Local energies for hard-core bosons on a square with a triangular roof

The bonds ⟨ij⟩ are 1–2, 1–4, 1–5, 2–3, 2–5, 3–4. N bosons, at most one to a site, have H = Σ [V nᵢnⱼ − t(bᵢ†bⱼ + bⱼ†bᵢ)]. Enclose the lowest eigenvalue E₀ for
  (a) N = 3; t = 1; V = −4
  (b) N = 3; t = 1; V = −2
  (c) N = 3; t = 1; V = 1

Bounds are rounded outwards (lower ones down, upper ones up). Percentages come from the rounded numbers as printed.

(a) No off-diagonal element is positive, so by Perron–Frobenius some ground state is nonnegative and has every symmetry. Up to the site permutation (1 2)(3 4), the amplitudes (with their weights) are ψ₁ on 11100 (2), ψ₂ on 11001 (1), ψ₃ on 10110 (2), ψ₄ on 10101 (2), ψ₅ on 10011 (2), ψ₆ on 00111 (1). The weight w counts the configurations that share an amplitude. H is symmetric for the squared norm Σ wψ², and ⟨H⟩ = Σ wψ(Hψ)/Σ wψ². On the amplitudes, H acts as
  (Hψ)₁ = −9ψ₁ − ψ₃ − ψ₄ − ψ₅
  (Hψ)₂ = −12ψ₂ − 2ψ₄
  (Hψ)₃ = −ψ₁ − 9ψ₃ − ψ₆
  (Hψ)₄ = −ψ₁ − ψ₂ − 4ψ₄ − 2ψ₅ − ψ₆
  (Hψ)₅ = −ψ₁ − 2ψ₄ − 8ψ₅
  (Hψ)₆ = −2ψ₃ − 2ψ₄ − 4ψ₆
The row sums are −12, −14, −11, −9, −11, −8, so E₀ ≥ −14 (Gershgorin).

For any positive ψ, the lowest level is a weighted average of the entry-by-entry ratios Hψ/ψ, as the overlap of ψ with that nonnegative ground state shows. So the least ratio is a lower bound (Barta), while ⟨H⟩ is an upper bound. ψ = (1, 4, 1, 1, 1, 1) gives Hψ = (−12, −50, −11, −12, −11, −8), with ratios −12, −12.5, −11, −12, −11, −8. The least gives E₀ ≥ −25/2 = −12.5, and ⟨H⟩ = (−24 − 200 − 22 − 24 − 22 − 8)/(2 + 16 + 2 + 2 + 2 + 1) = −12.

ψ = (2, 18, 1, 3, 2, 1) gives Hψ = (−24, −222, −12, −37, −24, −12), with ratios of about −12, −12.33, −12, −12.33, −12, −12. The least gives E₀ ≥ −37/3 ≥ −12.3334, and ⟨H⟩ = (−96 − 3996 − 24 − 222 − 96 − 12)/(8 + 324 + 2 + 18 + 8 + 1) = −234/19 ≤ −12.3157.

Hence −12.3334 ≤ E₀ ≤ −12.3157, a gap of 5.6% of the trial energy's depth below the best unsymmetrized configuration (at −12). Numerically (uncertified) E₀ ≈ −12.3188, so the lower bound has 82% of the slack.

(b) Now
  (Hψ)₁ = −5ψ₁ − ψ₃ − ψ₄ − ψ₅
  (Hψ)₂ = −6ψ₂ − 2ψ₄
  (Hψ)₃ = −ψ₁ − 5ψ₃ − ψ₆
  (Hψ)₄ = −ψ₁ − ψ₂ − 2ψ₄ − 2ψ₅ − ψ₆
  (Hψ)₅ = −ψ₁ − 2ψ₄ − 4ψ₅
  (Hψ)₆ = −2ψ₃ − 2ψ₄ − 2ψ₆
The row sums are −8, −8, −7, −7, −7, −6, so E₀ ≥ −8.

ψ = (5, 6, 4, 4, 4, 3) gives Hψ = (−37, −44, −28, −30, −29, −22), with ratios of about −7.4, −7.33, −7, −7.5, −7.25, −7.33. The least gives E₀ ≥ −15/2 = −7.5, and ⟨H⟩ = (−370 − 264 − 224 − 240 − 232 − 66)/(50 + 36 + 32 + 32 + 32 + 9) = −1396/191 ≤ −7.3089.

ψ = (13, 16, 9, 11, 11, 8) gives Hψ = (−96, −118, −66, −81, −79, −56), with ratios of about −7.38, −7.375, −7.33, −7.36, −7.18, −7. The least gives E₀ ≥ −96/13 ≥ −7.3847, and ⟨H⟩ = (−2496 − 1888 − 1188 − 1782 − 1738 − 448)/(338 + 256 + 162 + 242 + 242 + 64) = −2385/326 ≤ −7.3159.

ψ = (68, 86, 46, 57, 55, 39) gives Hψ = (−498, −630, −337, −417, −402, −284), with ratios of about −7.32, −7.33, −7.33, −7.32, −7.31, −7.28. The least gives E₀ ≥ −337/46 ≥ −7.3261, and ⟨H⟩ = (−67728 − 54180 − 31004 − 47538 − 44220 − 11076)/(9248 + 7396 + 4232 + 6498 + 6050 + 1521) ≤ −7.3185.

Hence −7.3261 ≤ E₀ ≤ −7.3185, a gap of 0.58% of the trial energy's depth below the best unsymmetrized configuration (at −6). Numerically E₀ ≈ −7.31855, so the lower bound has over 99% of the slack.

(c) Now
  (Hψ)₁ = ψ₁ − ψ₃ − ψ₄ − ψ₅
  (Hψ)₂ = 3ψ₂ − 2ψ₄
  (Hψ)₃ = −ψ₁ + ψ₃ − ψ₆
  (Hψ)₄ = −ψ₁ − ψ₂ + ψ₄ − 2ψ₅ − ψ₆
  (Hψ)₅ = −ψ₁ − 2ψ₄ + 2ψ₅
  (Hψ)₆ = −2ψ₃ − 2ψ₄ + ψ₆
The row sums are −2, 1, −1, −4, −1, −3, so E₀ ≥ −4.

ψ = (3, 2, 2, 5, 3, 4) gives Hψ = (−7, −4, −5, −10, −7, −10), with ratios of about −2.33, −2, −2.5, −2, −2.33, −2.5. The least gives E₀ ≥ −5/2 = −2.5, and ⟨H⟩ = (−42 − 8 − 20 − 100 − 42 − 40)/(18 + 4 + 8 + 50 + 18 + 16) = −42/19 ≤ −2.2105.

ψ = (13, 8, 10, 20, 13, 19) gives Hψ = (−30, −16, −22, −46, −27, −41), with ratios of about −2.31, −2, −2.2, −2.3, −2.08, −2.16. The least gives E₀ ≥ −30/13 ≥ −2.3077, and ⟨H⟩ = (−780 − 128 − 440 − 1840 − 702 − 779)/(338 + 64 + 200 + 800 + 338 + 361) = −4669/2101 ≤ −2.2222.

ψ = (48, 28, 36, 73, 46, 68) gives Hψ = (−107, −62, −80, −163, −102, −150), with ratios of about −2.23, −2.21, −2.22, −2.23, −2.22, −2.21. The least gives E₀ ≥ −163/73 ≥ −2.2329, and ⟨H⟩ = (−10272 − 1736 − 5760 − 23798 − 9384 − 10200)/(4608 + 784 + 2592 + 10658 + 4232 + 4624) ≤ −2.2237.

Hence −2.2329 ≤ E₀ ≤ −2.2237, a gap of 0.29% of the trial energy's depth below the best unsymmetrized configuration (at 1). Numerically E₀ ≈ −2.22382, so the lower bound has 99% of the slack.